Ground-state conditions on ⟨ZZ⟩ for the transverse-field Ising ferromagnet on the bilayer triangular lattice, J = (−1, −1), h = 4

Spins 1/2 with Pauli matrices X, Y, Z sit on the infinite bilayer triangular lattice. Its 2D cell has two sites (A1, A2), and A1(1,0) is A1 shifted by (1,0) cells. Each cell's seven bonds form two symmetry classes:
class 1, J₁ = −1: A1–A1(1,0), A1–A1(0,1), A1–A1(1,−1), A2–A2(1,0), A2–A2(0,1), A2–A2(1,−1) (in a layer, making separate nets)
class 2, J₂ = −1: A1–A2 (rungs, making dimers)
H = Σ J ZᵢZⱼ − h Σ Xᵢ counts each bond once, with h = 4. Bound z₂, the mean of ⟨ZZ⟩ over the class-2 bonds, from both sides, for every periodic state that has the least energy per site, e.

Bounds and ranges are rounded outwards (lower ends down, upper ends up). Widths and percentages come from the printed numbers.

Let z₁, z₂ be the means of ⟨ZZ⟩ over each class and x that of ⟨X⟩ over the sites. Then e = −3z₁ − 0.5 z₂ − 4x. A ground state is stationary, ⟨[H, O]⟩ = 0 for any local O. It is also stable, ⟨P†[H, P]⟩ ≥ 0, as no local operator P can lower its energy (Bratteli–Kishimoto–Robinson). Both conditions are linear in the state, so they survive averaging over symmetries.

Call A1 site 0 and its neighbours A1(1,0), A1(−1,0), A1(0,1), A1(0,−1), A1(1,−1), A1(−1,1), A2 sites 1 to 7. Then
  [H, Z₀]/2i = 4Y₀
  [H, Y₀]/2i = −4Z₀ + X₀Z₁ + X₀Z₂ + X₀Z₃ + X₀Z₄ + X₀Z₅ + X₀Z₆ + X₀Z₇
For P = aZ₀ + ibY₀, stability reads a²(4x) + 2ab(4) + b²(4x + 6z₁ + z₂) ≥ 0 for all real a and b. So x > 0 and, since |⟨ZZ⟩| ≤ 1, the determinant gives 4x² + 7x ≥ 4. That alone proves x ≥ 0.453.
Stationarity of Y₀Z₁, with equivalent strings merged, is
  x + 4⟨Y₀Y₁⟩ − 4z₁ + ⟨X₀Z₁Z₂⟩ + 2⟨X₀Z₁Z₃⟩ + 2⟨X₀Z₁Z₄⟩ + ⟨X₀Z₁Z₇⟩ = 0.

Any state bounds e from above. These repeat a unit along the given cell vectors, perhaps with commuting or disjoint gates on top, so that interval arithmetic can evaluate them on the infinite lattice.
optimized unit | repeated by | e ≤
two unentangled spins | (1,0) (0,1) | −4.6428
two spins with 7 commuting gates exp(−iθSᶻSᶻ), one a bond, in local axes | (1,0) (0,1) | −4.6593
one 16-site cluster | (3,−2) (1,2) | −4.6534
one 16-site cluster joined by four 4-site gates | (2,−2) (1,3) | −4.6586

The matrix ⟨P†Q⟩ over any list of operators is positive semidefinite in every state. A ground state averaged over symmetries keeps its energy, so entries can be equated under translations and 24 point operations, and many vanish or coincide by spin symmetries and time reversal. Optimizing over the remaining entries, or moments, is a semidefinite program, whose dual certificate is verified in interval arithmetic. The list is centred on A1, with 1 included, and reach is the sum of an operator's sites' distances from the centre, in bonds. This positivity uses X, Y, Z to reach 2 (78); H's own bond strings to reach 2 (13); other Pauli strings on bonds to reach 1 (56); products of spins two steps apart to reach 2 (297). Stability uses X, Y, Z to reach 2 (78); bond strings to reach 1 (63). The equations come from those short products O of two listed operators whose commutator needs no new moment. Each row minimizes and maximizes z₂, and also e where no trial energy is assumed.
row | constraints | moments | equations | z₂ | width, of the possible 2 | e | seconds for z₂
1 | positivity, and e at most the unentangled state's | 839 | 0 | 0.502 to 0.758 | 13% | ≥ −4.6745 | 4
2 | positivity, and e at most the best trial state's | 839 | 0 | 0.550 to 0.726 | 8.8% | ≥ −4.6745 | 5
3 | positivity and stationarity, with no trial state | 839 | 18 | −0.975 to 0.972 | 97% | −4.6733 to 4.2000 | 2
4 | row 3, and stability for P on one site | 839 | 18 | −0.336 to 0.679 | 51% | −4.6733 to −4.0178 | 4
5 | row 3, and stability for sums of one-site operators | 881 | 27 | −0.187 to 0.671 | 43% | −4.6733 to −4.1805 | 4
6 | row 5, with bond strings in those sums | 1125 | 78 | −0.037 to 0.659 | 35% | −4.6717 to −4.2720 | 9
7 | row 6 without stationarity | 1125 | 0 | −0.121 to 0.662 | 39% | −4.6727 to −4.2586 | 9
8 | row 6, and e at most the best trial state's | 1125 | 78 | 0.609 to 0.659 | 2.5% | ≥ −4.6717 | 10
9 | row 8 with longer lists | 3367 | 238 | 0.627 to 0.658 | 1.6% | ≥ −4.6673 | 84

Row 9 takes X, Y, Z to reach 3 (168); H's own bond strings to reach 5 (121); other Pauli strings on bonds to reach 2 (104) for positivity and X, Y, Z to reach 3 (168); bond strings to reach 2 (117) for stability. The trial energy alone (row 2) leaves a window of 0.176, stability and stationarity alone (row 6) leave 0.696, and together (row 8) they leave 0.05. With no wavefunction at all, the conditions prove e ≤ −4.2720, which is weaker than even the unentangled state.

The rows' certificates aren't printed. Row 9 gives the best lower bound on e, and a trial state the best upper one. So −4.6673 ≤ e ≤ −4.6593, which is 0.0165 to 0.0245 below the unentangled state's −4.6428. Quantum Monte Carlo on 968 sites at temperature 1/10 gives an uncertified −4.6611 ± 0.0010.
The result is 0.627 ≤ z₂ ≤ 0.658, from row 9. The unentangled state has 0.673, which is ruled out, and the best trial state has 0.658. Row 8 also bounds other symmetry-averaged means:
mean | proved range
z₁ | 0.623 to 0.660
x | 0.588 to 0.620
ZZ on A1–A2(1,0) (2 steps apart) | 0.597 to 0.649
ZZ on A1–A1(1,1) (2 steps apart) | 0.607 to 0.650
ZZ on A1–A2(1,1) (3 steps apart) | 0.593 to 0.651
ZZ on A1–A2(2,0) (3 steps apart) | 0.592 to 0.652

At other fields, row 6 needs no trial state to give:
h | z₂ | e | width of e's range, relative to its lower end
1 | −0.960 to 0.980 | −3.5716 to −1.4541 | 59%
2 | −0.825 to 0.918 | −3.7874 to −2.4169 | 36%
3 | −0.533 to 0.812 | −4.1516 to −3.3432 | 19%
5 | 0.110 to 0.454 | −5.3567 to −5.2161 | 2.6%
6 | 0.098 to 0.221 | −6.2057 to −6.1756 | 0.49%
8 | 0.069 to 0.077 | −8.1287 to −8.1261 | 0.032%